OHe⁹⁺ at a bond length of 0.8, lowest δ state: a short moment bootstrap, with its complete proof

An electron moves around two fixed nuclei on the z axis: A, of charge 8, at z = −0.4, and B, of charge 2, at z = 0.4. Its distances are a from A and b from B. E is the lowest level with angular momentum 2 about the z axis. In atomic units, without the constant Coulomb energy between A and B,
  H = −∇²/2 + V, with V = −8/a − 2/b.
A large variational calculation gives a computed E, which guides the searches but is not used in the proofs. The task is to bound E from both sides without a basis set, by a proof that can be checked by hand.

Use the prolate spheroidal coordinates λ = 5(a + b)/4 and μ = 5(a − b)/4, and let p = λ² − μ², so that λ ≥ 1, −1 ≤ μ ≤ 1 and V = 15μ/p − 25λ/p. The lowest state is unique and has no nodes beyond those that its symmetry forces, so it is χ times a function of λ and μ, where χ = (x + iy)². As ∇²χ = 0, ∇²(χf) = χΔf, where Δf = ∇²f + 2∇χ·∇f/χ. Then
  |∇λ|² = 25(λ² − 1)/(4p), |∇μ|² = 25(1 − μ²)/(4p), ∇λ·∇μ = 0, Δλ = 75λ/(2p), Δμ = −75μ/(2p).

Let ψ be the lowest state, ⟨X⟩ the mean of X with weight |ψ|², and g = ∇ ln(ψ/χ). For any function f, ⟨f(H − E)⟩ = 0, which after integrating by parts reads
  ⟨f|g|²/2 + f(V − E) − Δf/4⟩ = 0.
For any vector field Y, integrating by parts gives
  ⟨Y·g + div Y/2⟩ = 0,
where div includes the weight |χ|², so that div(h∇v) = ∇h·∇v + hΔv. Here Y and ∇f must stay bounded near the charges, have no jumps, and grow at most like a power, so that no boundary term is left. The bootstrap keeps a few of these identities, forgets that they come from a wave function, and allows any probability distribution of the configuration and of g that satisfies them. The bound is the lowest energy of any allowed distribution. An identity that this distribution already satisfies can't improve it alone. One that it violates may not either, if other distributions tie with it. To prove a bound, add the identities with multipliers, so that f and Y become sums. Completing the square in g gives
  ⟨f(V − E) − Δf/4 + div Y/2 − |Y|²/(2f)⟩ ≤ 0, provided that f ≥ 0.
So if the function in these brackets is nowhere negative with E₀ in place of E, then (E − E₀)⟨f⟩ ≥ 0, and E ≥ E₀. “Proved” means that this was verified rigorously for all configurations by Bernstein subdivision. Proved bounds are rounded outwards, the window comes from the printed bounds, and its percentage is rounded up. Limits are for ε → 0⁺, and a vanishing probability can still add to a mean that is large there. The distributions are rounded, so they meet even the kept identities only to within about 3% of their terms.

Each round scans a list of 18 simple identities for single additions, taking each f with its matching Y. It also looks for groups, by adding all the identities up to some degree and, if they gain, dropping the least useful in turn. It sets aside additions that gain too little, are numerically doubtful, or would bring more than 6 new identities or 9 in all. Of the rest it keeps the one with the largest estimate of ln(old gap/new gap)/(n + 1), even if another has a better bound. Here n is the number of identities added, and the gap is to the computed E. Any other additions shown are picked afterwards, and only if their bounds are worse and don't nearly tie. The tests on the distributions also come afterwards, and play no part in the choice.

Start with (1) and (2):
  (1) f = 1: ⟨|g|²⟩/2 + 15⟨μ/p⟩ − 25⟨λ/p⟩ − E = 0.
  (2) Y = ∇λ: ⟨∇λ·g⟩ + 75⟨λ/p⟩/4 = 0.
With f = 1 and Y = 2.14∇λ, E ≥ −14.4 is proved.
The allowed distribution with the lowest energy is about this one (computed), which no wave function has:
  probability 1 at λ = 1/ε + 1, μ = 0 (far away, in the midplane), with g = −2.14∇λ
  probability 1.4ε at λ = 1, μ = ε − 1 (at A), with g = −2.14∇λ

Round 1. Some of the candidate identities, tested on this distribution with E = −14.4:
  (3) f = λ: ⟨λ|g|²⟩/2 − 75⟨λ/p⟩/8 − 25⟨λ²/p⟩ + 15⟨λμ/p⟩ − E⟨λ⟩ = 0.
    Here the left side tends to +∞.
  (4) Y = λ∇λ: ⟨λ∇λ·g⟩ + 175⟨λ²/p⟩/8 − 25⟨1/p⟩/8 = 0.
    Here the left side tends to −∞.
  (5) Y = ∇μ: ⟨∇μ·g⟩ − 75⟨μ/p⟩/4 = 0.
    Here the left side is 0 + 13.1 ≈ 13.1.
  (6) Y = μ∇μ: ⟨μ∇μ·g⟩ + 25⟨1/p⟩/8 − 175⟨μ²/p⟩/8 = 0.
    Here the left side is 0 + 2.2 − 15.3 ≈ −13.1.
  (7) Y = λ∇μ: ⟨λ∇μ·g⟩ − 75⟨λμ/p⟩/4 = 0.
    Here the left side is 0 + 13.1 ≈ 13.1.
Adding identities to those kept so far would give (computed):
  (3) and (4): E ≥ −9.54
  (5) and (6): E ≥ −5.16
  (7): E ≥ −8.38
  (5): E ≥ −5.56
  (6): E ≥ −6.05
Keep (5) and (6). The optimum is near f = 1 and Y = 1.25∇λ + (0.818 − 0.151μ)∇μ. To more digits, its bound is −5.157.
The search goes on, and adds identities in one more round. A short proof is then sought for each round in turn, from the last back, and this is the latest round that gives one. The best bound proved along the way, by Bernstein subdivision, is E ≥ −5.1185, with f = 1 + 0.0021λ² and Y = (1.1917 + 0.0273λ)∇λ + (0.8231 − 0.1415μ + 0.002λ² − 0.029μ²)∇μ.

No short proof is found for E₀ = −5.16, so settle for E₀ = −5.17. Try larger and larger scales for the multipliers, rounding them to whole numbers one at a time and optimizing the rest again. The shortest proof found has f = 100 and Y = 125∇λ + (81 − 15μ)∇μ. Then
  Δf = 0
  div Y = −75(5 − 250λ + 162μ − 35μ²)/(4p)
  |Y|² = 390625(λ² − 1)/(4p) + 25(1 − μ²)(81 − 15μ)²/(4p)
  U = f(V − E₀) − Δf/4 + div Y/2 = 0.125(4136p − 25(15 + 50λ + 6μ − 105μ²))/p
No term of f is negative, so it remains to show that 2fU ≥ |Y|². Multiply by D = 4(λ² − μ²), which is positive:
  2DU = −375 − 1250λ − 150μ + 4136λ² − 1511μ²
  D|Y|² = −226600 − 60750μ + 390625λ² − 158400μ² + 60750μ³ − 5625μ⁴
  N = D(2fU − |Y|²) = 189100 − 125000λ + 45750μ + 22975λ² + 7300μ² − 60750μ³ + 5625μ⁴
N/(Df²) is lowest near λ = 2.8, μ = −0.45, so try simple squares, including some that are small there, along with factors that can't be negative in any configuration, and choose among them by linear programming:
  N = 1430(11 − 4λ)² + 750(1 − μ)(4 + 9μ)² + 3750(1 + μ) + 320 + 840λ + 95λ² + 550μ² + 5625μ⁴
In the final forms, every term is a product of squares and of factors that are nonnegative in the allowed ranges, so N ≥ 0 everywhere, and E ≥ −5.17.

For an upper bound, try ψ = χP exp(−S), with S = αλ and P a polynomial. With the parameters optimized (computed), a constant polynomial gives −4.8584.
For one more term in it, 10 candidates are tried. The best, and a few of those that do clearly worse, would give:
  μ³: −4.9570
  λ²μ²: −4.8593
  μ: −5.0873
  μ⁴: −4.8599
Keep μ.
The other nine are tried for the next term, and are listed in the same way:
  μ²: −5.1108
  μ³: −5.0874
  λ²μ²: −5.0990
  λ²: −5.0874
Keep μ².

Take S = 5λ/4 and P = 7 − 6μ + 3μ². By the variational principle E ≤ ⟨WP² + |∇P|²/2⟩/⟨P²⟩, where ⟨X⟩ is now the mean of X with weight |χ|² exp(−2S). Here
  W = V + ΔS/2 − |∇S|²/2 = 5(125 − 40λ + 384μ − 125λ²)/(128p)
  P² = 49 − 84μ + 78μ² − 36μ³ + 9μ⁴
  |∇P|²/2 = 225(1 − 2μ + 2μ³ − μ⁴)/(2p)
The volume element times |χ|² is proportional to (1 − μ²)²(λ² − 1)²(λ² − μ²), with μ from −1 to 1 and λ from 1 to ∞. Every integrand is then a polynomial times exp(−kλ), and the integrals Aₙ of λⁿ exp(−kλ) obey Aₙ = A₀ + nAₙ₋₁/k.
With the exact means, ⟨P²⟩ ≈ 60.2450 and ⟨WP² + |∇P|²/2⟩ ≈ −307.883, which proves E ≤ −5.1105.

Together, −5.17 ≤ E ≤ −5.1105, a window of 0.0595. The continuum for this symmetry starts at 0, so the state is bound, and the window is at most 1.2% of its binding energy.